The transverse-field Ising model on a polyhedron of 12 triangles and 3 quadrilaterals, at Γ = 3

With Pauli matrices on 11 sites, H = C − Γ Σ Xᵢ and C = Σ J ZᵢZⱼ over 24 bonds:
J = 1 on the path 1–2–…–11, 1–4, 1–6, 2–4, 2–7, 2–9, 3–11, 4–6, 4–11, 5–11, 6–10, 7–9, 7–10, 8–10, 9–11
Bound the lowest energy E₀.

Bounds are rounded outwards (lower ones down, upper ones up), and the values g(b) are rounded down before they are summed. Errors come from the printed bounds.

C is least, −12, in 4 configurations, such as {1,3,4,5,7,9,10} down, which frustrates 1–4, 3–4, 4–5, 7–9, 7–10, 9–10. So −12 − 11×3 = −45 ≤ E₀ ≤ −33, the energy with every X = 1. Give each site half of its bonds' energy, of size at most ½Σ|J|. Xᵢ anticommutes with that, so E₀ ≥ −4×√(3² + 1.5²) − 6×√(3² + 2.5²) − √(3² + 3²) ≥ −41.090. That ignores frustration. Sharing out only 0.75C, and bounding the rest by C's minimum, E₀ ≥ −0.25×12 − 4×√(3² + 1.125²) − 6×√(3² + 1.875²) − √(3² + 2.25²) ≥ −40.793.

No off-diagonal element is positive, so E₀ ≥ min Hψ/ψ over configurations, for any ψ > 0 (Barta). Take ψ = r^(C/2) with r = 0.8704. If flipping site i raises C by 2bᵢ, then Hψ/ψ = Σ g(bᵢ) with g(b) = −b/2 − 3×0.8704ᵇ, which is at least −4.305 at b = 6, −3.999 at 5, −3.722 at 4, −3.479 at 3, −3.273 at 2, −3.112 at 1, −3 at 0, −2.947 at −1, −2.96 at −2, −3.05 at −3, −3.227 at −4, −3.506 at −5, −3.9 at −6. The worst configuration at each value of C:
C | configurations | down spins of the worst | Hψ/ψ
−12 | 4 | {1,3,4,5,7,9,10} | 3g(5) + g(3) + 6g(1) + g(0) ≥ −37.148
−10 | 18 | {1,3,4,5,7,9} | g(5) + 4g(3) + 4g(1) + g(0) + g(−1) ≥ −36.31
−8 | 72 | {1,3,4,7,9} | g(5) + 2g(3) + g(2) + 5g(1) + 2g(−1) ≥ −35.684
−6 | 198 | {1,3,4,5,7,8,9,10} | 3g(5) + 3g(1) + g(0) + 3g(−1) + g(−3) ≥ −36.224
−4 | 306 | {1,3,5,7} | g(5) + 3g(3) + 2g(1) + g(0) + 2g(−1) + 2g(−3) ≥ −35.654
−2 | 336 | {2,6,8} | 2g(5) + g(3) + 2g(1) + 4g(−1) + g(−2) + g(−5) ≥ −35.955
0 | 348 | {2,4,6} | 3g(3) + g(2) + 2g(1) + g(−1) + 4g(−3) ≥ −35.081
2 | 276 | {4,7} | g(6) + g(5) + 6g(−1) + 3g(−3) ≥ −35.136
4 | 168 | {2,6} | 2g(5) + g(1) + 3g(−1) + g(−2) + 3g(−3) + g(−5) ≥ −35.567
6 | 146 | {1,3,5} | 3g(3) + g(0) + 3g(−1) + g(−3) + 3g(−5) ≥ −35.846
8 | 90 | {2,8} | g(5) + g(3) + 4g(−1) + 2g(−3) + g(−4) + 2g(−5) ≥ −35.605
10 | 30 | {1,4} | g(4) + g(1) + 4g(−1) + 2g(−3) + 3g(−5) ≥ −35.24
12 | 34 | {4} | g(6) + 3g(−1) + 4g(−3) + 3g(−5) ≥ −35.864
14 | 12 | {2} | g(5) + 2g(−1) + 4g(−3) + g(−4) + 3g(−5) ≥ −35.838
18 | 8 | {8} | g(3) + 6g(−3) + 3g(−5) + g(−6) ≥ −36.197
24 | 2 | {} | 4g(−3) + 6g(−5) + g(−6) ≥ −37.136
So Barta's bound is E₀ ≥ −37.148.

The eigenvector certifies −34.66422 ≤ E₀ ≤ −34.66421. It has mean X ≈ 0.96, and weight ≈ 0.014 on the 4 minima of C. Optimized Barta and Rayleigh bounds, with sizes counted after symmetry, and errors from that upper end relative to the 1.66421 that it gains below −33:
  log ψ ∝ C (1 parameter): −37.140 (149%) and −34.631 (2.0%)
  a weight per bond (6 parameters): −36.122 (88%) and −34.639 (1.5%)
  + ZᵢZⱼ at distance 2 (14 parameters, 0.1 s): −34.883 (13%) and −34.66354 (0.040%)
  + all ZᵢZⱼ (16 parameters): −34.843 (11%) and −34.66391 (0.018%)
  + any function of each bᵢ (28 parameters, 0.1 s): −34.711 (2.8%) and −34.66416 (<0.01%)
Minimizing ⟨H⟩ subject only to ⟨O†O⟩ ≥ 0 needs no enumeration. It gives −34.727 (3.8%; 53 moments) with O spanned by 1 and single Paulis, −34.727 (3.8%; 131 moments) with bond ZZ too and −34.6659 (0.10%; 925 moments, 1 s) with all bond strings.

The two simple lower bounds at other fields, each retuned, with wC shared out among the sites and the rest bounded by C's minimum:
Γ | w | anticommutation ≥ | r | Barta ≥ | E₀ ≤
0.25 | 0.05 | −14.42 | 0.572 | −13.21 | −12.43
1 | 0.25 | −21.60 | 0.742 | −18.54 | −15.78
10 | 1 | −112.74 | 0.9536 | −111.55 | −110.55